Barta and Temple with polynomials for a Coulomb-plus-linear potential in a disc

(a) A particle in the unit disc, with ψ = 0 on the boundary, has H = −∇² + V with V = 6/r − 2r (ħ²/2m = 1). E₀ is its lowest energy with angular momentum ℓ = 1. Enclose E₀.
(b) As in (a), with V = 6/r − 12r.
(c) As in (a), with V = 6/r − 30r.

Bounds are rounded outwards (lower ones down, upper ones up), the second level without V is rounded down, and energy variances are rounded up. Gaps and percentages come from the rounded numbers as printed.

(a) Writing ψ = re^(iθ)f(r) makes f a radial function in 4 dimensions, with ∇²f = f″ + 3f′/r and weight r³.

If f > 0 inside, Barta's inequality gives E₀ ≥ inf U, where U = Hf/f.

For f = (1 − r)(1 + r) = 1 − r², Hf = 6/r + 8 − 8r + 2r³, and
  r(1 − r)(1 + r)(U − 169/8) = 6 − 105r/8 − 8r² + 169r³/8 + 2r⁴ = (r − 7/12)²(235/16 + 563r/24 + 2r²) + 4(r − 1/2)² + 5/2304 + 97r/3456 ≥ 0
so E₀ ≥ 169/8 > 21.12.

For f = (1 − r)(1 + 3r − 2r²) = 1 + 2r − 5r² + 2r³, Hf = 52 − 62r + 8r² + 10r³ − 4r⁴, and
  (1 − r)(1 + 3r − 2r²)(U − 185/8) = 231/8 − 433r/4 + 989r²/8 − 145r³/4 − 4r⁴ = (r − 5/8)²[(1 − r)(181/4 + 4r) + 227/8] + (59/512 − 27r/256) ≥ 0
so E₀ ≥ 185/8 > 23.12.

Without V the second level of this sector is j² > 49, with j the second zero of the Bessel function of order 1. As
  r(V − 4) = 6 − 4r − 2r² = (1 − r)(6 + 2r) ≥ 0
H's second level is E₁ ≥ 49 + 4 = 53 = ρ. If E₁ ≥ ρ, then (H − E₀)(H − ρ) ≥ 0, so a state of mean energy η < ρ and variance σ² gives Temple's bounds η − σ²/(ρ − η) ≤ E₀ ≤ η.

For f = 1 − r, (H − 26)f = 9/r − 32 + 24r + 2r². Averaging over the normalized measure, ⟨rⁿ⟩ = 4/(n + 4). Then
  ‖f‖² = ⟨1 − 2r + r²⟩ = 1 − 8/5 + 2/3 = 1/15
  (f, (H − 26)f) = ⟨9/r − 41 + 56r − 22r² − 2r³⟩ = 12 − 41 + 224/5 − 44/3 − 8/7 = −1/105
  ‖(H − 26)f‖² = ⟨81/r² − 576/r + 1456 − 1500r + 448r² + 96r³ + 4r⁴⟩ = 162 − 768 + 1456 − 1200 + 896/3 + 384/7 + 2 = 116/21
so η = 26 + (−1/105)/(1/15) = 181/7 and σ² = (116/21)/(1/15) − (1/7)² = 4059/49. Thus E₀ ≥ 181/7 − (4059/49)/(53 − 181/7) = 4333/190 > 22.80.

So 23.12 ≤ E₀ ≤ 25.86, a gap of 18% of the kinetic energy (15.3). Numerically (uncertified) E₀ ≈ 25.201. On the same scale the lower bounds 21.12, 23.12 and 22.80 miss it by 27%, 14% and 16%, and the upper by 4.3%.

(b) For f = (1 − r)(1 + 2r) = 1 + r − 2r², Hf = 3/r + 22 − 24r − 12r² + 24r³, and
  r(1 − r)(1 + 2r)(U − 15) = 3 + 7r − 39r² + 18r³ + 24r⁴ = r(r − 7/12)²(46 + 24r) + (13/2)(r − 2/3)² + 1/9 + r/72 ≥ 0
so E₀ ≥ 15.

For f = (1 − r)(1 + 3r − 2r²) = 1 + 2r − 5r² + 2r³, Hf = 52 − 72r − 12r² + 60r³ − 24r⁴, and
  (1 − r)(1 + 3r − 2r²)(U − 33/2) = 71/2 − 105r + 141r²/2 + 27r³ − 24r⁴ = (r − 2/3)²[(1 − r)(29 + 24r) + 202/15] + (961/30)(r − 67/93)² ≥ 0
so E₀ ≥ 33/2 = 16.5.

As
  r(V + 6) = 6 + 6r − 12r² = (1 − r)(6 + 12r) ≥ 0
H's second level is E₁ ≥ 49 − 6 = 43 = ρ.

For f = 1 − r, (H − 20)f = 9/r − 26 + 8r + 12r². Averaging over the normalized measure, ⟨rⁿ⟩ = 4/(n + 4). Then
  ‖f‖² = ⟨1 − 2r + r²⟩ = 1 − 8/5 + 2/3 = 1/15
  (f, (H − 20)f) = ⟨9/r − 35 + 34r + 4r² − 12r³⟩ = 12 − 35 + 136/5 + 8/3 − 48/7 = 1/105
  ‖(H − 20)f‖² = ⟨81/r² − 468/r + 820 − 200r − 560r² + 192r³ + 144r⁴⟩ = 162 − 624 + 820 − 160 − 1120/3 + 768/7 + 72 = 134/21
so η = 20 + (1/105)/(1/15) = 141/7 and σ² = (134/21)/(1/15) − (1/7)² = 4689/49. Thus E₀ ≥ 141/7 − (4689/49)/(43 − 141/7) = 2553/160 > 15.9.

So 16.5 ≤ E₀ ≤ 20.2, a gap of 24% of the kinetic energy (15.7). Numerically (uncertified) E₀ ≈ 19.20. On the same scale the lower bounds 15.0, 16.5 and 15.9 miss it by 27%, 17% and 21%, and the upper by 6.4%.

(c) For f = (1 − r)(1 + 3r) = 1 + 2r − 3r², Hf = 36 − 48r − 60r² + 90r³, and
  (1 − r)(1 + 3r)(U − 4) = 32 − 56r − 48r² + 90r³ = (r − 2/3)²(72 + 90r) ≥ 0
so E₀ ≥ 4.

As
  r(V + 24) = 6 + 24r − 30r² = (1 − r)(6 + 30r) ≥ 0
H's second level is E₁ ≥ 49 − 24 = 25 = ρ.

For f = 1 − r², (H − 9)f = 6/r − 1 − 36r + 9r² + 30r³. Averaging over the normalized measure, ⟨rⁿ⟩ = 4/(n + 4). Then
  ‖f‖² = ⟨1 − 2r² + r⁴⟩ = 1 − 4/3 + 1/2 = 1/6
  (f, (H − 9)f) = ⟨6/r − 1 − 42r + 10r² + 66r³ − 9r⁴ − 30r⁵⟩ = 8 − 1 − 168/5 + 20/3 + 264/7 − 9/2 − 40/3 = −11/210
  ‖(H − 9)f‖² = ⟨36/r² − 12/r − 431 + 180r + 1638r² − 708r³ − 2079r⁴ + 540r⁵ + 900r⁶⟩ = 72 − 16 − 431 + 144 + 1092 − 2832/7 − 2079/2 + 240 + 360 = 237/14
so η = 9 + (−11/210)/(1/6) = 304/35 and σ² = (237/14)/(1/6) − (11/35)² < 102. Thus E₀ ≥ 304/35 − 102/(25 − 304/35) = 48634/19985 > 2.4.

So 4.0 ≤ E₀ ≤ 8.7, a gap of 28% of the kinetic energy (16.6). Numerically (uncertified) E₀ ≈ 8.09. On the same scale the lower bounds 4.0 and 2.4 miss it by 25% and 34%, and the upper by 3.7%.